Two unequal rooms joined by two doors

The hard box 0 < x < 12, 0 < y < 9 has a thin hard wall at x = 8, open for 0 < y < 2 and 7 < y < 9. Bound the lowest levels of the continuum −∇².

Bounds, including those on the lowest level's shift, are rounded outwards (lower ones down, upper ones up). Gaps, percentages and the shift come from the printed numbers.

Without the wall, the first levels are 25π²/1296 = 0.1904 and 13π²/324 = 0.3960. With the doors shut, the first is 145π²/5184 = 0.2760595. At energy E, the mode sin qy with q = mπ/9 has κ = √(q² − E), and with unit value at the wall and zero at both ends, its slope drops there by D = κ(coth 8κ + coth 4κ).

Weinstein's method lowers the levels by relaxing ψ = 0 on the wall to the single condition ∫gψ dy = 0. Take g = 3 on (2, 2.25), 2 on (2.25, 6.75) and 3 on (6.75, 7), so that G = ∫g sin qy dy = [3 cos(2q) − cos(9q/4) + cos(27q/4) − 3 cos(7q)]/q. At E = 0.274:

m | κ | D | G | G²/D ≤
1 | 0.390068i | −18.525 | 9.1159 | −4.485
3 | 0.9070 | 1.815 | −1.5143 | 1.264
5 | 1.665 | 3.330 | −2.420 | 1.759
7 | 2.3867 | 4.773 | −0.152 | 0.005
9 | 3.0977 | 6.195 | 1.4597 | 0.344
11 | 3.804 | 7.608 | 0.640 | 0.054
13 | 4.5076 | 9.015 | −0.931 | 0.097
15 | 5.210 | 10.42 | −0.843 | 0.069
17 | 5.911 | 11.82 | 0.536 | 0.025
19 | 6.612 | 13.22 | 0.906 | 0.063

The modes that the table skips have G = 0. The later terms add at most 0.176, for a total of at most −0.629. A negative total means that the constraint removes the one level below E, so λ₁ ≥ 0.274. From above, let ψ solve −∇²ψ = Eψ in each room. Across the doors it is piecewise linear, with 0 at the ends and 5 at 1, 6 at 1.5, 6 at 7.5 and 5 at 8. Its transform is F = [3 sin(q) + 14 sin(3q/2) − 12 sin(2q) − 12 sin(7q) + 14 sin(15q/2) + 3 sin(8q)]/q². At E = 0.275:

m | κ | D | F | F²D ≤
1 | 0.391347713i | −36.1957 | 5.13118 | −952.9
3 | 0.9064 | 1.814 | 11.318 | 232.4
5 | 1.6647 | 3.329 | 9.230 | 283.7
7 | 2.3865 | 4.773 | 2.260 | 24.4
9 | 3.0975 | 6.195 | −2.837 | 49.9
11 | 3.8037 | 7.607 | −2.814 | 60.3
13 | 4.5075 | 9.015 | −0.006 | 0.1
15 | 5.210 | 10.42 | 1.590 | 26.4
17 | 5.911 | 11.82 | 0.777 | 7.2
19 | 6.611 | 13.22 | −0.622 | 5.2

The modes that the table skips have F = 0. The later terms add at most 24.3, for a total of at most −239. This has the sign of ∫|∇ψ|² − Eψ², so λ₁ ≤ 0.275. With several functions of each kind the sums become matrices, whose negative eigenvalues count the levels. The first row below starts afresh, with a constant g on each piece of wall and a single hat function in each door, and later rows subdivide these, most finely near the wall's tips. Levels that the first row already fixes to within 0.05% are left out.

functions g, ψ | λ₁ | λ₂ | λ₃ | λ₅ | λ₁'s gap/shift | time
1, 2 | 0.27414 to 0.27500 | 0.555 to 0.638 | 0.710 to 0.725 | 0.76 to 1.06 | 52% | 0.1 s
6, 6 | 0.27430 to 0.27452 | 0.6342 to 0.6358 | 0.7145 to 0.7175 | 1.017 to 1.033 | 13% | 0.2 s
12, 12 | 0.274374 to 0.274428 | 0.6351 to 0.6355 | 0.7154 to 0.7163 | 1.026 to 1.030 | 3.3% | 0.3 s
24, 26 | 0.2743969 to 0.2744020 | 0.6353 to 0.6354 | 0.7157 to 0.7159 | 1.027 to 1.029 | 0.31% | 0.4 s

The shift of λ₁ from the shut room is 0.001657 to 0.001663, and the table divides by the first. That is 1.9% of what removing the wall would give, with 44% of it open.